Ising model on the stretched triangular lattice, with J₁, J₂, J₄ and Y

The infinite stretched triangular lattice consists of the integer points (x, y) with x + y even, with metric R² = x² + 5y². Each site has a spin σ = ±1, and H = Σ J σᵢσⱼ + Σ Y σᵢσⱼσₖσₗ, counting each pair once, with couplings labelled by symmetry class. Y acts on every image of the parallelogram (0,0), (2,0), (−1,1), (1,1) (2 per site).

class | R² | example | pairs per site
1 | 4 | (0,0) to (2,0) | 1
2 | 6 | (0,0) to (1,1) | 2
4 | 16 | (0,0) to (4,0) | 1

Bound the ground-state energy per site, E₀, for (J₁, J₂, J₄, Y) = (3, −1, 1, 1), (3, 1, −1, 1), (−8, 1, 8, 2) and (4, −3, 2, −1).

With spatial averages C = ⟨σᵢσⱼ⟩ and U = ⟨σᵢσⱼσₖσₗ⟩, the energy per site is E = J₁C₁ + 2J₂C₂ + J₄C₄ + 2YU. An inequality that holds in every state of a small cluster can be averaged over all the cluster's symmetry images. That makes it a linear constraint on these moments in any configuration, periodic or not. Below, a, b, c, … are the values on a cluster's sites, in order, and brackets give the classes of their pairs. Each step adds a constraint that the last optimum violates, and minimizes E again. The steps were picked from a wider search, with the final certificate known.

For (3, −1, 1, 1), E = 3C₁ − 2C₂ + C₄ + 2U. Term by term, E ≥ −8 at the moments (C₁, C₂, C₄, U) = (−1, 1, −1, −1).
On the triangle a (0,0), b (2,0), c (1,1) [ab in class 1; ac, bc in 2], ⟨(a+b−c)²⟩ = 3 + 2C₁ − 4C₂ ≥ 1, as the sum is odd, so L₁ = 1 + C₁ − 2C₂ ≥ 0. It was −2 at the last optimum; now linear programming gives E ≥ −6 at (−1, 0, −1, −1).
On the straight row a (−2,0), b (0,0), c (2,0) [ab, bc in 1; ac in 4], (a+b+c)² ≥ 1 gives L₂ = 1 + 2C₁ + C₄ ≥ 0. It was −2; now E ≥ −4 at (−1, 0, 1, −1).
On the parallelogram a (0,0), b (2,0), c (−1,1), d (1,1), add these lines, whose means follow the arrows:
  ab + cd → 2C₁
  abcd → U
Over 2⁴ states the least sum is −1, so L₃ = 1 + 2C₁ + U ≥ 0. It was −2, but (0, 1/2, −1, −1) still reaches −4.
On the sites of L₃, add:
  −(ac + bd) → −2C₂
  abcd → U
Over 2⁴ states the least sum is −1, so L₄ = 1 − 2C₂ + U ≥ 0. It was −1; now E ≥ −3 at (0, 0, −1, −1).
On a (−2,0), b (0,0), c (2,0), d (−1,1), e (1,1), add:
  ac → C₄
  abde + bcde → 2U
Over 2⁵ states the least sum is −1, so L₅ = 1 + C₄ + 2U ≥ 0. It was −2; now E ≥ −8/3 at (−1/3, 1/3, −1/3, −1/3).
The certificate is E + 8/3 = L₁ + (1/3)L₂ + (2/3)L₃ + (2/3)L₅, in which no term is negative. From above, a search of periodic cells suggests σ = −1 only where x ≡ 0, 1, 2 mod 6 (6-site cell). Per cell 4 of 6, 4 of 12 and 4 of 6 pairs are antiparallel, which matches the optimum, so E₀ = −8/3.
Relative to the ordering energy (a uniformly random configuration’s energy minus this one’s), 8/3, the gap went 200%, 125%, 50%, 50%, 13%, 0, and dropping one constraint reopens it to 13% (L₂), 50% (L₃) or 13% (L₅). Dropping just L₁ costs nothing. For general couplings the multipliers are −J₂ on L₁, (J₁ + J₂ + 4J₄ − 4Y)/6 on L₂, (J₁ + J₂ − 2J₄ + 2Y)/3 on L₃ and (2J₄ + 4Y − J₁ − J₂)/6 on L₅. Varying Y alone, the proof holds for 0 ≤ Y ≤ 3/2. Below 0 the structure is beaten by σ = −1 only where x − y ≡ 0 mod 4 (2-site cell), with moments (−1, 0, 1, 1).

For (3, 1, −1, 1), E = 3C₁ + 2C₂ − C₄ + 2U. With L₁ to L₅, E ≥ −5 at (0, −1, 1, −1).
On the sites of L₁, (a+b+c)² ≥ 1 gives L₆ = 1 + C₁ + 2C₂ ≥ 0. It was −1; now E ≥ −4 at (0, −1/2, 1, −1).
On the sites of L₃, add:
  ac + bd → 2C₂
  abcd → U
Over 2⁴ states the least sum is −1, so L₇ = 1 + 2C₂ + U ≥ 0. It was −1; now E ≥ −10/3 at (−1/3, −1/3, 1, −1/3).
On the sites of L₅, add:
  2de + ab + bc → 4C₁
  2(ad + bd + be + ce) → 8C₂
  −2ac → −2C₄
  abde + bcde → 2U
Over 2⁵ states the least sum is −4, so L₈ = 2 + 2C₁ + 4C₂ − C₄ + U ≥ 0. It was −4/3; now E ≥ −3 at (0, 0, 1, −1).
The certificate is E + 3 = L₃ + (1/2)L₈ + (1/2)(1 − C₄) + (1/2)(1 + U). Take σ = −1 only at (0,0), with periods (4,0), (2,2) (4-site cell). Per cell 2 of 4, 4 of 8 and 0 of 4 pairs are antiparallel, which matches the optimum, so E₀ = −3.
Relative to the ordering energy, 3, the gap went 67%, 33%, 11%, 0, and dropping one constraint reopens it to 24% (L₃) or 11% (L₈). As C₁ = (1/2)L₃ − (1/2)(1 + U), any configuration within ε of E₀ has −ε ≤ C₁ ≤ (1/2)ε.

For (−8, 1, 8, 2), E = −8C₁ + 2C₂ + 8C₄ + 4U. With L₁ to L₈, E ≥ −17 at (1, −1/2, −1, 0).
On the sites of L₂, (a−b+c)² ≥ 1 gives L₉ = 1 − 2C₁ + C₄ ≥ 0. It was −2; now E ≥ −9 at (0, −1/2, −1, 0).
The certificate is E + 9 = 2L₅ + L₆ + (9/2)L₉ + (3/2)(1 + C₄). Take σ = −1 only where 3x − y ≡ 0, 2 mod 8 (4-site cell). Per cell 2 of 4, 6 of 8 and 4 of 4 pairs are antiparallel, which matches the optimum, so E₀ = −9.
Relative to the ordering energy, 9, the gap went 89%, 0, and dropping one constraint reopens it to 33% (L₅) or 89% (L₉). Dropping just L₆ costs nothing. The simpler choice of σ = +1 only where x ≡ 0 mod 3 (3-site cell) has moments (−1/3, −1/3, −1/3, −1/3), so the certificate's nonzero terms are L₉ = 4/3 and 1 + C₄ = 2/3, and it lies (9/2)·(4/3) + (3/2)·(2/3) = 7 above the lower bound.

For (4, −3, 2, −1), E = 4C₁ − 6C₂ + 2C₄ − 2U. With L₁ to L₉, E ≥ −7 at (0, 1/2, −1, 1).
On the sites of L₅, add:
  ac → C₄
  −(abde + bcde) → −2U
Over 2⁵ states the least sum is −1, so L₁₀ = 1 + C₄ − 2U ≥ 0. It was −2; now E ≥ −5 at (0, 1/2, −1, 0).
The certificate is E + 5 = 3L₁ + (1/2)L₂ + L₁₀ + (1/2)(1 + C₄). Take σ = −1 only where x − y ≡ 0, 2 mod 8 (4-site cell). Per cell 2 of 4, 2 of 8 and 4 of 4 pairs are antiparallel, which matches the optimum, so E₀ = −5.
Relative to the ordering energy, 5, the gap went 40%, 0, and dropping one constraint reopens it to 100% (L₁), 10% (L₂) or 40% (L₁₀). For general couplings the multipliers are −J₂ on L₁, (J₁ + J₂)/2 on L₂, −Y on L₁₀ and (2J₄ + 2Y − J₁ − J₂)/2 on (1 + C₄). Varying J₄ alone, the proof holds for J₄ ≥ 3/2. Below 3/2 the structure is beaten by σ = −1 only where x − y ≡ 0 mod 4 (2-site cell), with moments (−1, 0, 1, 1).

The searches whose results were kept took 0.6 s.